Effective mass along ∇y from the ground state's density, in a triclinic lattice with space group P1

In the infinite continuum, H = −∇² + (∇²√ρ)/√ρ has ground state √ρ, where

ρ = 1 − 0.25 C₁ − 0.1 C₂ + 0.25 C₃ + 0.35 C₄
C₁ = cos x
C₂ = sin y
C₃ = cos z
C₄ = cos(x − y)

The coordinates are the phases of the reciprocal basis vectors, in which ∇² = ∂x² + 0.5∂x∂y + 0.25∂x∂z + 1.25∂y² + 0.75∂y∂z + 1.5∂z². For small k along ∇y the lowest band is φ|k|². Bound φ = m/m*, which is also a mean-field condensate's superfluid fraction at this density.

Bounds and percentage ranges are rounded outwards (lower limits down, upper ones up). Percentages come from the printed numbers.

For periodic u, the state √ρ exp(iκ(y + u)) has energy κ²J, where J = ⟨ρ|∇(y + u)|²⟩ is a mean over the cell. The best u is exact to order κ², so φ = min J/1.25. Subdividing the cell proves 0.11 ≤ ρ ≤ 1.89, so φ ≥ 0.11. By Cauchy–Schwarz, any conserved current also gives a lower bound. A uniform one gives φ ≥ 1/⟨1/ρ⟩ ≥ 0.82. At fixed y, ρ averages to 1 − 0.1 sin y, so the best u(y) gives the harmonic mean of that, φ ≤ 0.995.

Any u has a residual r = ∇·ρ∇(y + u), and correcting it would lower J by exactly ⟨r (−∇·ρ∇)⁻¹ r⟩. Replacing ρ there by its extremes puts the minimum between J − R/0.11 and J − R/1.89, where R = ⟨r (−∇²)⁻¹ r⟩. These 20 waves are needed, with −∇²f = tf:

wave | t | mean square
f₁ = sin x | 1 | 1/2
f₂ = cos y | 1.25 | 1/2
f₃ = sin z | 1.5 | 1/2
f₄ = sin(x − y) | 1.75 | 1/2
f₅ = cos x | 1 | 1/2
f₆ = sin y | 1.25 | 1/2
f₇ = cos(x − y) | 1.75 | 1/2
f₈ = cos(y − z) | 2 | 1/2
f₉ = sin(x − z) | 2.25 | 1/2
f₁₀ = cos(x + y) | 2.75 | 1/2
f₁₁ = sin(x + z) | 2.75 | 1/2
f₁₂ = sin(x − y + z) | 2.75 | 1/2
f₁₃ = cos(y + z) | 3.5 | 1/2
f₁₄ = sin(x − y − z) | 3.75 | 1/2
f₁₅ = sin 2x | 4 | 1/2
f₁₆ = sin(2x − y) | 4.25 | 1/2
f₁₇ = cos(x − 2y) | 5 | 1/2
f₁₈ = sin 2y | 5 | 1/2
f₁₉ = sin 2z | 6 | 1/2
f₂₀ = sin(2x − 2y) | 7 | 1/2

∇y·∇C₁ = −0.25 f₁, ∇y·∇C₂ = 1.25 f₂, ∇y·∇C₃ = −0.375 f₃ and ∇y·∇C₄ = f₄. So u = 0 has r = 0.0625 f₁ − 0.125 f₂ − 0.09375 f₃ + 0.35 f₄ and R = 0.0625²×(1/2)/1 + 0.125²×(1/2)/1.25 + 0.09375²×(1/2)/1.5 + 0.35²×(1/2)/1.75 ≈ 0.04613, giving 0.664 ≤ φ ≤ 0.981, which gains nothing from below. Next vary u in f₁, f₂, f₃ and f₄.

−∇·(C₁∇f₁) = f₁₅
−∇·(C₂∇f₁) = (3/8) f₇ − (5/8) f₁₀
−∇·(C₃∇f₁) = (7/16) f₉ + (9/16) f₁₁
−∇·(C₄∇f₁) = (1/8) f₆ + (7/8) f₁₆
−∇·(C₁∇f₂) = (1/2) f₇ + (3/4) f₁₀
−∇·(C₂∇f₂) = (5/4) f₁₈
−∇·(C₃∇f₂) = (7/16) f₈ + (13/16) f₁₃
−∇·(C₄∇f₂) = (1/8) f₅ + (9/8) f₁₇
−∇·(C₁∇f₃) = −(11/16) f₉ + (13/16) f₁₁
−∇·(C₂∇f₃) = (9/16) f₈ − (15/16) f₁₃
−∇·(C₃∇f₃) = (3/2) f₁₉
−∇·(C₄∇f₃) = (5/8) f₁₂ − (7/8) f₁₄
−∇·(C₁∇f₄) = −(1/2) f₆ + (5/4) f₁₆
−∇·(C₂∇f₄) = −(3/8) f₅ + (11/8) f₁₇
−∇·(C₃∇f₄) = (3/4) f₁₂ + f₁₄
−∇·(C₄∇f₄) = (7/4) f₂₀

With coefficients c₁, c₂, c₃ and c₄, J = 1.25 − 0.0625 c₁ + 0.125 c₂ + 0.09375 c₃ − 0.35 c₄ + 0.5 c₁² + 0.625 c₂² + 0.75 c₃² + 0.875 c₄². Near its minimum, u = 0.06 f₁ − 0.1 f₂ − 0.06 f₃ + 0.2 f₄ has J ≈ 1.2039 and
r = 0.0025 f₁ − 0.00375 f₃ − 0.003125 f₅ − 0.027625 f₆ − 0.01025 f₇ + 0.0075625 f₈ + 0.00375 f₉ − 0.0225 f₁₀ − 0.020625 f₁₁ − 0.024375 f₁₂ + 0.0259375 f₁₃ − 0.068375 f₁₄ + 0.015 f₁₅ + 0.044125 f₁₆ + 0.066875 f₁₇ − 0.0125 f₁₈ + 0.0225 f₁₉ − 0.1225 f₂₀.
Then R ≈ 0.003196 (its largest parts being 34% from f₂₀, 20% from f₁₄ and 14% from f₁₇), so 0.939 ≤ φ ≤ 0.962. The best u has the symmetry of ∇y·∇ρ, and all such waves up to a cutoff give:

symmetrized waves in u | J/1.25 ≤ | φ ≥ | φ ≤ | width/(1 − φ) | time
8 with t ≤ 1.75 | 0.963 | 0.941 | 0.962 | 52% | 0.9 ms
20 with t ≤ 3.25 | 0.963 | 0.943 | 0.962 | 47% | 2 ms
50 with t ≤ 6 | 0.9612 | 0.9513 | 0.9607 | 23% | 1 ms
112 with t ≤ 10.5 | 0.9600 | 0.9586 | 0.9599 | 3.2% | 2 ms
248 with t ≤ 18 | 0.95978 | 0.95953 | 0.95976 | 0.57% | 5 ms
464 with t ≤ 27.25 | 0.959738 | 0.959678 | 0.959735 | 0.14% | 10 ms

So 1.041954 ≤ m*/m ≤ 1.042017. Second order in ρ − 1 gives 1 − 0.04613/1.25, which is provably too high, by 8.3% to 8.5% of 1 − φ. Along ∇x, φ lies in [0.9434, 0.9436], so that direction is heavier. Along ∇z, φ lies in [0.9636, 0.9637], so that direction is lighter.

Changing the modulation gives:

ρ | second order | certified φ
1 − 0.125 C₁ − 0.05 C₂ + 0.125 C₃ + 0.175 C₄ | 0.9908 | [0.9906, 0.9907]
1 − 0.1 C₂ + 0.25 C₃ + 0.35 C₄ | 0.9647 | [0.9623, 0.9624]
1 − 0.25 C₁ + 0.25 C₃ + 0.35 C₄ | 0.9681 | [0.9655, 0.9656]
1 − 0.25 C₁ − 0.1 C₂ + 0.35 C₄ | 0.9654 | [0.9633, 0.9634]
1 − 0.25 C₁ − 0.1 C₂ + 0.25 C₃ | 0.9911 | [0.9907, 0.9908]